Quantum free energy of a well with a radial sextic term at T = 1/2

With ħ and Boltzmann's constant 1, H = (p_x² + p_y²)/2 + V on the whole plane, and V = (1/2)x² + (1/2)y² + (1/8)(x² + y²)³. Bound F = −T ln Z, where Z = tr e^(−H/T).

Bounds are rounded outwards (lower ones down, upper ones up), and the gaps between them come from the printed numbers, unless stated otherwise.

Expanded, V = (1/8)x⁶ + (3/8)x⁴y² + (3/8)x²y⁴ + (1/8)y⁶ + (1/2)x² + (1/2)y².

Take a Gaussian state centred at 0 with covariances [1/3, 0; 0, 1/3] in position and [7/8, 0; 0, 7/8] in momentum. By Wick, ⟨x⁶⟩ = 5/9, ⟨x⁴y²⟩ = 1/9, ⟨x²y⁴⟩ = 1/9, ⟨y⁶⟩ = 5/9, ⟨x²⟩ = 1/3 and ⟨y²⟩ = 1/3, so ⟨H⟩ = 7/8 + 5/72 + 1/24 + 1/24 + 5/72 + 1/6 + 1/6 = 103/72. The covariances' product has eigenvalues (n + ½)² = 7/24, 7/24, and those Bose occupations give the entropy S = Σ[(n + 1)ln(n + 1) − n ln n] ≈ 0.3395. Any state has ⟨H⟩ − TS ≥ F (Gibbs–Bogoliubov), so F ≤ 1.2609.

Oscillator states |n,m⟩ of frequencies 5/3 and 5/3 have ⟨H⟩ ≈ 0.067500n³ + 0.12150n²m + 0.12150nm² + 0.067500m³ + 0.16200n² + 0.24300nm + 0.16200m² + 1.3898n + 1.3898m + 1.2953, whose lowest values are 1.295, 2.915, 2.915, 5.020, 5.263, 5.263. By Peierls's inequality their Boltzmann factors sum to at most Z, so all those with n, m ≤ 17 together give F ≤ 1.2570.

From below, V = (7/8)x² + (7/8)y² − 1/4 + P with P = ((1/8)x² + (1/8)y² + 1/4)(x² + y² − 1)² ≥ 0. Dropping P lowers every level, and leaves a harmonic well with floor −1/4 and ω² = 7/4, 7/4. The floor plus Σ T ln(2 sinh(ω/2T)), about −0.2500 + 0.6246 + 0.6246, gives F ≥ 0.9992.

Golden–Thompson, tr e^(A+B) ≤ tr e^A e^B, puts F above its classical value: Z ≤ (T/2π) ∫e^(−V/T). The first factor is 0.0795775, and interval arithmetic puts the integral at most 2.2764, so F ≥ 0.8542.

Jensen's inequality for paths about their centroid (Feynman–Hibbs) smears V with variance 1/(12T) = 1/6 into (1/8)x⁶ + (3/8)x⁴y² + (3/8)x²y⁴ + (1/8)y⁶ + (3/8)x⁴ + (3/4)x²y² + (3/8)y⁴ + (3/4)x² + (3/4)y² + 7/36. The same formula then bounds Z from below, with an integral of at least 0.96621, so F ≤ 1.2827.

Another split, picked for its gap in a larger basis, is V = (31/8)x² + (31/8)y² − 27/4 + P with P = ((1/8)x² + (1/8)y² + 3/4)(x² + y² − 3)². Now keep P, and let Π project on the harmonic well's states of few quanta. The levels of ΠHΠ bound F from above. Replacing P by the smaller PΠ(ΠPΠ)⁻¹ΠP (Bazley–Fox) bounds it from below, and changes only finitely many harmonic levels, so the rest sum exactly. Gaps are relative to the estimated mean energy above V's minimum, Δ ≈ 1.41.
quanta | states | F ≥ | F ≤ | gap/Δ | time
1 | 3 | 0.456 | 1.573 | 79% | <0.01 s
2 | 6 | 1.173 | 1.271 | 7.0% | <0.01 s
4 | 15 | 1.2249 | 1.2284 | 0.25% | 0.01 s
6 | 28 | 1.2254 | 1.2268 | 0.099% | 0.01 s
8 | 45 | 1.22568 | 1.22579 | 0.0078% | 0.02 s
12 | 91 | 1.2257080 | 1.2257125 | 0.00032% | 0.04 s
16 | 153 | 1.2257091 | 1.2257095 | 2.8×10⁻⁵% | 0.09 s
With 15 states the first levels lie in [1.270, 1.273], [2.81, 2.83], [2.81, 2.83], [4.59, 4.62], [4.59, 4.62], [4.89, 4.93]. With the first split, 45 states would leave an unrounded gap of 0.14% of Δ. That split's harmonic bound beats the first row's lower bound.

These are the bounds on F over a range of temperatures, with each simple method's parameters chosen anew.
T | harmonic: F ≥ | classical: F ≥ | 153 states | Gaussian: F ≤ | Peierls: F ≤ | Hibbs: F ≤
1 | 0.465 | 0.564 | [0.837, 0.838] | 0.919 | 0.902 | 0.855
1/2 | 0.999 | 0.854 | [1.225, 1.226] | 1.261 | 1.257 | 1.283
1/4 | 1.082 | 0.732 | [1.269, 1.270] | 1.296 | 1.295 | 1.557
1/8 | 1.088 | 0.527 | [1.271, 1.272] | 1.296 | 1.296 | 3.242